Local energies for hard-core bosons on a graph of six sites and seven bonds

The bonds ⟨ij⟩ are 1–2, 1–3, 2–4, 3–5, 3–6, 4–5, 4–6. N bosons, at most one to a site, have H = Σ [V nᵢnⱼ − t(bᵢ†bⱼ + bⱼ†bᵢ)]. Enclose the lowest eigenvalue E₀ for
  (a) N = 3; t = 3 on 1–2 and 1 elsewhere; V = −4 on 1–3, 2–4 and −2 elsewhere
  (b) N = 3; t = 1; V = 4
  (c) N = 3; t = 3; V = 1

Bounds are rounded outwards (lower ones down, upper ones up). Percentages come from the rounded numbers as printed.

(a) No off-diagonal element is positive, so by Perron–Frobenius some ground state is nonnegative and has every symmetry. Up to the site permutations (5 6) and (1 2)(3 4), the amplitudes (with their weights) are ψ₁ on 111000 (2), ψ₂ on 110010 (2), ψ₃ on 101100 (2), ψ₄ on 101010 (4), ψ₅ on 100110 (4), ψ₆ on 100011 (2), ψ₇ on 001110 (2), ψ₈ on 001011 (2). The weight w counts the configurations that share an amplitude. H is symmetric for the squared norm Σ wψ², and ⟨H⟩ = Σ wψ(Hψ)/Σ wψ². On the amplitudes, H acts as
  (Hψ)₁ = −6ψ₁ − 2ψ₂ − ψ₃
  (Hψ)₂ = −2ψ₁ − 2ψ₂ − 2ψ₅
  (Hψ)₃ = −ψ₁ − 7ψ₃ − 2ψ₄ − 2ψ₅
  (Hψ)₄ = −ψ₃ − 6ψ₄ − 3ψ₅ − ψ₆
  (Hψ)₅ = −ψ₂ − ψ₃ − 3ψ₄ − 2ψ₅ − ψ₆ − ψ₇
  (Hψ)₆ = −2ψ₄ − 2ψ₅ − 3ψ₆ − ψ₈
  (Hψ)₇ = −2ψ₅ − 4ψ₇ − 2ψ₈
  (Hψ)₈ = −ψ₆ − 2ψ₇ − 4ψ₈
The row sums are −9, −6, −12, −11, −9, −8, −8, −7, so E₀ ≥ −12 (Gershgorin).

For any positive ψ, the lowest level is a weighted average of the entry-by-entry ratios Hψ/ψ, as the overlap of ψ with that nonnegative ground state shows. So the least ratio is a lower bound (Barta), while ⟨H⟩ is an upper bound. ψ = (3, 2, 5, 4, 3, 3, 2, 2) gives Hψ = (−27, −16, −52, −41, −30, −25, −18, −15), with ratios of about −9, −8, −10.4, −10.25, −10, −8.33, −9, −7.5. The least gives E₀ ≥ −52/5 = −10.4, and ⟨H⟩ = (−162 − 64 − 520 − 656 − 360 − 150 − 72 − 60)/(18 + 8 + 50 + 64 + 36 + 18 + 8 + 8) = −146/15 ≤ −9.7333.

ψ = (5, 3, 13, 10, 7, 6, 3, 2) gives Hψ = (−49, −30, −130, −100, −69, −54, −30, −20), with ratios of about −9.8, −10, −10, −10, −9.86, −9, −10, −10. The least gives E₀ ≥ −10, and ⟨H⟩ = (−490 − 180 − 3380 − 4000 − 1932 − 648 − 180 − 80)/(50 + 18 + 338 + 400 + 196 + 72 + 18 + 8) = −99/10 = −9.9.

Hence −10 ≤ E₀ ≤ −9.9, a gap of 2.6% of the trial energy's depth below the best unsymmetrized configuration (at −6). Numerically (uncertified) E₀ ≈ −9.9092, so the lower bound has 91% of the slack.

(b) Now
  (Hψ)₁ = 8ψ₁ − 2ψ₂ − ψ₃
  (Hψ)₂ = −2ψ₁ + 4ψ₂ − 2ψ₅
  (Hψ)₃ = −ψ₁ + 3ψ₃ − 2ψ₄ − 2ψ₅
  (Hψ)₄ = −ψ₃ + 8ψ₄ − ψ₅ − ψ₆
  (Hψ)₅ = −ψ₂ − ψ₃ − ψ₄ + 4ψ₅ − ψ₆ − ψ₇
  (Hψ)₆ = −2ψ₄ − 2ψ₅ − ψ₆ − ψ₈
  (Hψ)₇ = −2ψ₅ + 8ψ₇ − 2ψ₈
  (Hψ)₈ = −ψ₆ − 2ψ₇ + 8ψ₈
The row sums are 5, 0, −2, 5, −1, −6, 4, 5, so E₀ ≥ −6.

ψ = (1, 1, 2, 1, 2, 6, 1, 1) gives Hψ = (4, −2, −1, −2, −3, −13, 2, 0), with ratios of about 4, −2, −0.5, −2, −1.5, −2.17, 2, 0. The least gives E₀ ≥ −13/6 ≥ −2.1667, and ⟨H⟩ = (8 − 4 − 4 − 8 − 24 − 156 + 4)/(2 + 2 + 8 + 4 + 16 + 72 + 2 + 2) = −46/27 ≤ −1.7037.

ψ = (1, 2, 4, 3, 5, 19, 2, 3) gives Hψ = (0, −4, −5, −4, −10, −38, 0, 1), with ratios of about 0, −2, −1.25, −1.33, −2, −2, 0, 0.33. The least gives E₀ ≥ −2, and ⟨H⟩ = (−16 − 40 − 48 − 200 − 1444 + 6)/(2 + 8 + 32 + 36 + 100 + 722 + 8 + 18) = −871/463 ≤ −1.8812.

Hence −2 ≤ E₀ ≤ −1.8812, a gap of 6.3% of the trial energy's depth below the best unsymmetrized configuration (at 0). Numerically E₀ ≈ −1.9049, so the lower bound has 80% of the slack.

(c) Now
  (Hψ)₁ = 2ψ₁ − 6ψ₂ − 3ψ₃
  (Hψ)₂ = −6ψ₁ + ψ₂ − 6ψ₅
  (Hψ)₃ = −3ψ₁ − 2ψ₃ − 6ψ₄ − 6ψ₅
  (Hψ)₄ = −3ψ₃ + 2ψ₄ − 3ψ₅ − 3ψ₆
  (Hψ)₅ = −3ψ₂ − 3ψ₃ − 3ψ₄ + ψ₅ − 3ψ₆ − 3ψ₇
  (Hψ)₆ = −6ψ₄ − 6ψ₅ − 3ψ₆ − 3ψ₈
  (Hψ)₇ = −6ψ₅ + 2ψ₇ − 6ψ₈
  (Hψ)₈ = −3ψ₆ − 6ψ₇ + 2ψ₈
The row sums are −7, −11, −17, −7, −14, −18, −10, −7, so E₀ ≥ −18.

ψ = (3, 3, 5, 3, 4, 5, 3, 3) gives Hψ = (−27, −39, −61, −36, −53, −66, −36, −27), with ratios −9, −13, −12.2, −12, −13.25, −13.2, −12, −9. The least gives E₀ ≥ −53/4 = −13.25, and ⟨H⟩ = (−162 − 234 − 610 − 432 − 848 − 660 − 216 − 162)/(18 + 18 + 50 + 36 + 64 + 50 + 18 + 18) = −831/68 ≤ −12.2205.

ψ = (8, 11, 17, 11, 15, 19, 10, 8) gives Hψ = (−101, −127, −214, −131, −189, −237, −118, −101), with ratios of about −12.625, −11.55, −12.59, −11.91, −12.6, −12.47, −11.8, −12.625. The least gives E₀ ≥ −101/8 = −12.625, and ⟨H⟩ = (−1616 − 2794 − 7276 − 5764 − 11340 − 9006 − 2360 − 1616)/(128 + 242 + 578 + 484 + 900 + 722 + 200 + 128) ≤ −12.3512.

Hence −12.625 ≤ E₀ ≤ −12.3512, a gap of 2.2% of the trial energy's depth below the best unsymmetrized configuration (at 0). Numerically E₀ ≈ −12.3584, so the lower bound has 97% of the slack.